The head of the 2 ← 0 band of ²⁰³Tl¹⁶O⁻

For the ¹Σ⁺ state of ²⁰³Tl¹⁶O⁻, let ρ = r/(2.023 Å) > 0 be the scaled bond length and z = 1 − 1/ρ. At rotational quantum number J, in cm⁻¹,

H_J = 0.2778(−d²/dρ² + J(J + 1)/ρ²) + V, V = 304800z² − 409000z³ − 351000z⁴ − 266000z⁵ + 15000000z⁶.

The constant B = 0.2778 belongs to the reduced mass 14.827 u. V was fitted to CCSD(T)/def2-TZVPPD energies from 1.80 to 2.36 Å (rms error 2 cm⁻¹ about its unrounded minimum) and made to keep a single well outside that range; the rounded numbers define H_J.

Its eigenvalues are E(v, J), v = 0, 1, …. The R branch has lines R(J) = E(2, J + 1) − E(0, J). Find a J at which they stop rising and turn back, and prove it. All claims are about this model, not about experiment.

Bounds, including derived ones, are rounded outwards (lower ones down, upper ones up). Widths come from the rounded bounds, not all of which are printed.

An uncertified grid solution has rotational constants B₀ = 0.276864 and B₂ = 0.273089. With m = J + 1 the lines are then near 1144.14 + 0.549953m − 0.003775m², highest at J ≈ 71.8. The centrifugal term −4Dm³, with D = 0.2778²/304800 = 2.53×10⁻⁷, moves this to 69.8, and the grid's own lines peak at J = 69. A proof needs opposite signs for

R(69) − R(68) = E(2, 70) − E(2, 69) − E(0, 69) + E(0, 68),
R(70) − R(69) = E(2, 71) − E(2, 70) − E(0, 70) + E(0, 69).

Upper bounds alone decide neither. Sharp lower bounds up to v = 2 need a rough one on v = 3. Sturm's theorem gives V ≥ 230000z² on z < 1. This Kratzer potential has the exact levels 230000·(1 − g/n²), with g = 230000/0.2778 = 827933.765 and n = v + ½ + √(g + (J + ½)²). Hence E(3, 68) ≥ 3040.5 (n = 915.983433), E(3, 69) ≥ 3078 (n = 916.059048), E(3, 70) ≥ 3116 (n = 916.135752) and E(3, 71) ≥ 3154.5 (n = 916.213545).

At J = 70, the 3 functions ρ^(1030.8 + k) exp(−1020ρ), k = 0, 1, 2, have Ritz values θ = 1659.893, 2226.047, 2785.797, rounded up. The residuals (H − θᵢ)φᵢ of the Ritz vectors have the Gram matrix

G ≈ [113.22, −25.300, −2.2771; −25.300, 463.60, −98.941; −2.2771, −98.941, 1117.2].

The distances to 3116 are d = 1456.1, 889.95, 330.20. Lehmann's lower bounds are the eigenvalues of the matrix form of Temple's formula,

θᵢδᵢⱼ − Gᵢⱼ/√(dᵢdⱼ) ≈ [1659.815, 0.022, 0.003; 0.022, 2225.525, 0.183; 0.003, 0.183, 2782.413],

namely E(0, 70) ≥ 1659.814, E(1, 70) ≥ 2225.525 and E(2, 70) ≥ 2782.412.

The table's first two rows take their upper bounds from ρ^1030.8 to ρ^1032.8, times exp(−1020ρ), and each later row adds one power at either end. Widths of enclosures are relative to 2B = 0.5556, the spacing of lines near the band's origin. Bounds that are not printed are kept to 7 decimals. Lehmann's times leave out optimizing the Kratzer potential and the exponents.

lower bounds | width of E(0, 70) | width of E(2, 70) | R(69) − R(68) | R(70) − R(69) | time
Kratzer | 6680% | 29900% | [−203, 204] | [−203, 203] | 200 ms
Lehmann, 3 functions | 14% | 609% | [−3.5, 3.5] | [−3.5, 3.5] | 20 ms
Lehmann, 5 functions | 0.011% | 601% | [−3.4, 3.4] | [−3.4, 3.4] | 30 ms
Lehmann, 7 functions | 0.00027% | 0.98% | [0.000, 0.012] | [−0.008, 0.003] | 30 ms
Lehmann, 9 functions | 1.8×10⁻⁵% | 0.029% | [0.00556, 0.00588] | [−0.00264, −0.00229] | 30 ms
Lehmann, 11 functions | 1.8×10⁻⁵% | 0.00072% | [0.0057248, 0.0057329] | [−0.0024606, −0.0024522] | 40 ms

Both signs are first decided with 9 functions. The last row gives

J | E(0, J) | E(2, J + 1) | R(J)
68 | [1583.5437658, 1583.5437659] | [2747.2464737, 2747.2464776] | [1163.7027078, 1163.7027118]
69 | [1621.4162614, 1621.4162615] | [2785.1246981, 2785.1247021] | [1163.7084366, 1163.7084407]
70 | [1659.8276901, 1659.8276902] | [2823.5336703, 2823.5336745] | [1163.7059801, 1163.7059844]

So the R branch of ²⁰³Tl¹⁶O⁻ turns back at J = 69, about 19.6 cm⁻¹ above the band's origin. The rigid estimate 71.8 is 3 lines too late, and the corrected one, 69.8, is 1 line too late.

Gaps and ratios use the printed bounds unless stated. Intermediate decimals and uncertified values are each rounded from full precision, but the formula for the lines and both estimates of J use the printed constants.